Bounds from concavity in the extended Hubbard model on the zigzag ladder at n = 1

Spin-½ electrons move on an infinite one-dimensional lattice. The bonds are of two types:
  α (first neighbours): j–(j+1), with t = 1, V = 1.5
  β (second neighbours): j–(j+2), with t = −0.5, V = 0.75
Each site has four bonds.

  H = Σ_bonds [−t T_ij + V q_i q_j] + Σ_sites (U/2) q_i²,

with T_ij = Σ_σ (c†_iσ c_jσ + h.c.) and q_i = n_i − 1. Here U = 4. There is n = 1 electron per site, and e is the ground-state energy per site. What do energy bounds at other values of U prove about w = ⟨∂H/∂U⟩ per site, in any ground state at U = 4?

Bounds on e and w are rounded outwards (lower ones down, upper ones up). Gaps come from the printed numbers.

Here w = 0.5⟨q_i²⟩, averaged over equivalent terms. The ground state at U = 4 is a trial state at any other U, so e(U) ≤ e(4) + (U − 4)w. A lower bound at a larger U therefore limits w from below, and one at a smaller U from above.

Lower bounds come from Anderson's argument. In a symmetry-averaged state equivalent terms have equal means, so one cell of H − μ Σ q_i has the same mean as any cluster operator h with the same total coefficient for each type of term. That mean is at least the lowest level of h over all particle numbers. The coefficients are optimized on the sites 0 1 2 3, and then on 0 1 2 3 4 5 6 7, there with T_ij and S_i·S_j allowed on further pairs (S_i the spin at i), in 13 s a point. Upper bounds are from matrix-product states of bond dimension up to 56. The gap between the two is given relative to the energy that the upper bound gains over uncorrelated sites, filled at random so as to minimize just the on-site terms. These have energy 0.

At U = 4, with sites numbered from 1 as listed, the coefficients on four sites, at μ = −1.45, round to
  h = −0.5(T_12 + T_34)/2 − 0.5 T_23 + 0.5(T_13 + T_24)/2 + 0.18(q_1² + q_4²)/2 + 1.82(q_2² + q_3²)/2 + 0.78(q_1 q_2 + q_3 q_4)/2 + 0.72 q_2 q_3 + 0.75(q_1 q_3 + q_2 q_4)/2 + 0.3(q_1 + q_4)/2 + 1.15(q_2 + q_3)/2.
With 0, 1, 2, … electrons the lowest levels are about 2.80, 0.48, −0.73, −0.896, −0.899, −0.894, −0.37, 2.13, 5.70. The proved minimum gives e ≥ −0.8992. A separate certificate, not shown, has less rounded coefficients, and its own minimum over all particle numbers gives −0.8986.

At U = 8, the coefficients on four sites, at μ = −0.73, round to
  h = −0.5(T_12 + T_34)/2 − 0.5 T_23 + 0.5(T_13 + T_24)/2 + 0.22(q_1² + q_4²)/2 + 3.78(q_2² + q_3²)/2 + 0.74(q_1 q_2 + q_3 q_4)/2 + 0.76 q_2 q_3 + 0.75(q_1 q_3 + q_2 q_4)/2 − 0.03(q_1 + q_4)/2 + 0.76(q_2 + q_3)/2.
The levels are about 5.52, 2.00, −0.10, −0.32, −0.459, −0.456, −0.27, 2.63, 6.98. The proved minimum gives e ≥ −0.4595. A separate certificate with less rounded coefficients gives −0.4589.

The table's other lower bounds, including all those on 8 sites, come from separate certificates that are not shown. Unless stated otherwise, what follows uses the better lower bound in each row.
U | lower bound, 4 sites | lower bound, 8 sites | upper bound | gap
0 | −1.8504 | −1.7061 | – | –
1 | −1.5483 | −1.4122 | – | –
2 | −1.2987 | −1.1569 | −1.1120 | 4.0%
3 | −1.0825 | −0.9425 | – | –
4 | −0.8986 | −0.7706 | −0.7426 | 3.8%
6 | −0.6272 | −0.5388 | – | –
8 | −0.4589 | −0.4044 | −0.3959 | 2.1%
12 | −0.2883 | −0.2647 | – | –
16 | −0.2084 | −0.1952 | – | –

The chords from U = 4 are:
  to 0: w ≤ (−0.7426 + 1.7061)/4 ≤ 0.241
  to 1: w ≤ (−0.7426 + 1.4122)/3 ≤ 0.224
  to 2: w ≤ (−0.7426 + 1.1569)/2 ≤ 0.208
  to 3: w ≤ (−0.7426 + 0.9425) ≤ 0.200
  to 6: w ≥ (−0.5388 + 0.7426)/2 ≥ 0.101
  to 8: w ≥ (−0.4044 + 0.7426)/4 ≥ 0.084
  to 12: w ≥ (−0.2647 + 0.7426)/8 ≥ 0.059
  to 16: w ≥ (−0.1952 + 0.7426)/12 ≥ 0.045
So 0.101 ≤ w ≤ 0.200, from U = 6 and 3. The trial state has 0.141 (uncertified). With four sites the range is 0.070 to 0.269.

At U = 2 the best chords go to 4 and 0: w ≥ (−0.7706 + 1.1120)/2 ≥ 0.170 and w ≤ (−1.1120 + 1.7061)/2 ≤ 0.298, against 0.232 in the trial state.
At U = 8 the best chords go to 12 and 6: w ≥ (−0.2647 + 0.3959)/4 ≥ 0.032 and w ≤ (−0.3959 + 0.5388)/2 ≤ 0.072, against 0.050 in the trial state.
Thus w falls by at least 0.098 from U = 2 to 8. Concavity also fills in the table: e(5) is at least the average of −0.7706 and −0.5388, so at least −0.6547, and at most −0.7426 + 1 × (0.200) ≤ −0.5426.